Can H₆⁵⁺ as a pentagonal pyramid hold together at any size?

Nuclei 1–5 (charge 1) are at height z = 0, 0.85a from the z axis, at azimuths 0°, 72°, …, 288°; nucleus 6 (charge 1) is at (0,0,a). They are held fixed. An electron in ℝ³, at distances r₁, …, r₆ from them, has H = −½Δ − 1/r₁ − … − 1/r₆ in atomic units. Does its ground energy E(a), plus the nuclear repulsion, ever fall below hydrogen's −0.5? If the charges are multiplied by t, below which t* does some size fall under the scaled atom's −0.5t²?

Bounds are rounded outwards (lower ones down, upper ones up), with coefficients of −1/a² rounded up and sizes after "up to" rounded down. The gap comes from the printed bounds.

The point group C₅v makes the sites within {1–5} equivalent. The repulsion is u/a with u = 5/0.999 + 5/1.31 + 5/1.62, which with exact distances is between 11.9 and 12.0. So H₆⁵⁺ can be bound only where B = a(−0.5 − E) exceeds u.

Large a. For any vector field F, ‖∇ψ + Fψ‖² ≥ 0 shows that E is above the least value of W = potential + ½div F − ½F². Take F radial, of size Z(1 − r²/(0.49a)²), within 0.49a of each nucleus Z, and zero elsewhere. There the other charges Z′, at distances xa, attract by at most Φ/a + Gr/a², with Φ = Σ Z′/x and G = Σ Z′/(x(x − 0.49)). So W ≥ −Z²/2 − Φ/a − Gr/a² + (Z²r²/2 − 2Zr)/(0.49a)². Minimizing over r leaves −Z²/2 − Φ/a − (2 + 0.2401G/Z)²/(0.4802a²). Outside, W is harmonic, and it jumps up on leaving a sphere, so it is no lower. With exact distances and Φ and G rounded up, E is above the least of these:
site 1: Φ = 2/0.999 + 1/1.31 + 2/1.62 ≈ 4.01 and G = 2/(0.999×0.509) + 1/(1.31×0.822) + 2/(1.62×1.13) ≈ 5.96, giving −0.5 − 4.01/a − 24.6/a²;
site 6: Φ = 5/1.31 ≈ 3.81 and G = 5/(1.31×0.822) ≈ 4.64, giving −0.5 − 3.81/a − 20.2/a².

Small a. E rises with a (Lieb–Simon) from the united atom's −18, so B ≤ u up to a = 11.9/17.5 ≥ 0.68. Birman–Schwinger floors carry that on. They keep 2 shells of Sturmians a site, and overstate the attraction by giving all later shells the next one's strength, 1/3:
E(0.68) ≥ −6.65 covers a ≤ 11.9/6.15, so up to 1.9.
E(1.9) ≥ −3.76 covers a ≤ 11.9/3.26, so up to 3.6.
From 3.6 on, the large-a formula gives B ≤ 10.9 ≤ 11.9. So no size of this H₆⁵⁺ is bound. With 1 shell the steps only get to 2.1. It takes 2 steps with 2 shells (20 ms) and 2 steps with 3 shells (20 ms).

Charges times t, at size a/t, have t² times the energy and t³ times the repulsion, so t* = sup B/u. (Below it the cluster beats one atom and bare nuclei, though it may still break up in other ways.) The floors below use 16 shells, or where starred Neumann bracketing with a sphere around each nucleus. Between rows E rises, and a²E lies above its chord, being a minimum of functions linear in a. That gives a ceiling on B throughout the stretch from the row before. The last column, from Gaussians, is uncertified.
a | E ≥ | B ≤ | B ≤, throughout | B ≈
0.5 | −7.963 | 3.74 | 3.99 | 3.73
1 | −4.999 | 4.50 | 4.50 | 4.50
1.5 | −3.671 | 4.76 | 4.76 | 4.76
2 | −2.915 | 4.83 | 4.84 | 4.83
2.5 | −2.427 | 4.82 | 4.84 | 4.81
3 | −2.086 | 4.76 | 4.82 | 4.75
4 | −1.645 | 4.58 | 4.76 | 4.57
5 | −1.380 | 4.40 | 4.58 | 4.37
6 | −1.213 | 4.28 | 4.40 | 4.21
8 | −1.033 | 4.27 | 4.35 | 4.06
10 | −0.9438 | 4.44 | 4.45 | 4.02
12 | −0.8955 | 4.75 | 4.75 | 4.01
15 | −0.8602 | 5.41 | 5.41 | 4.00
20 | −0.7607* | 5.22 | 5.50 | 4.00
Beyond 20, the large-a formula gives B ≤ 5.24. At a = 2 a Sturmian trial function has E ≤ −2.912, so B reaches 4.82. The ceiling 5.5 comes from 15 ≤ a ≤ 20, where B is really about 4.00, so most of the slack there is in the floors. So 4.82/12 ≤ t* ≤ 5.5/11.9, or t* is in [0.401, 0.463], a gap of 15% of the lower end.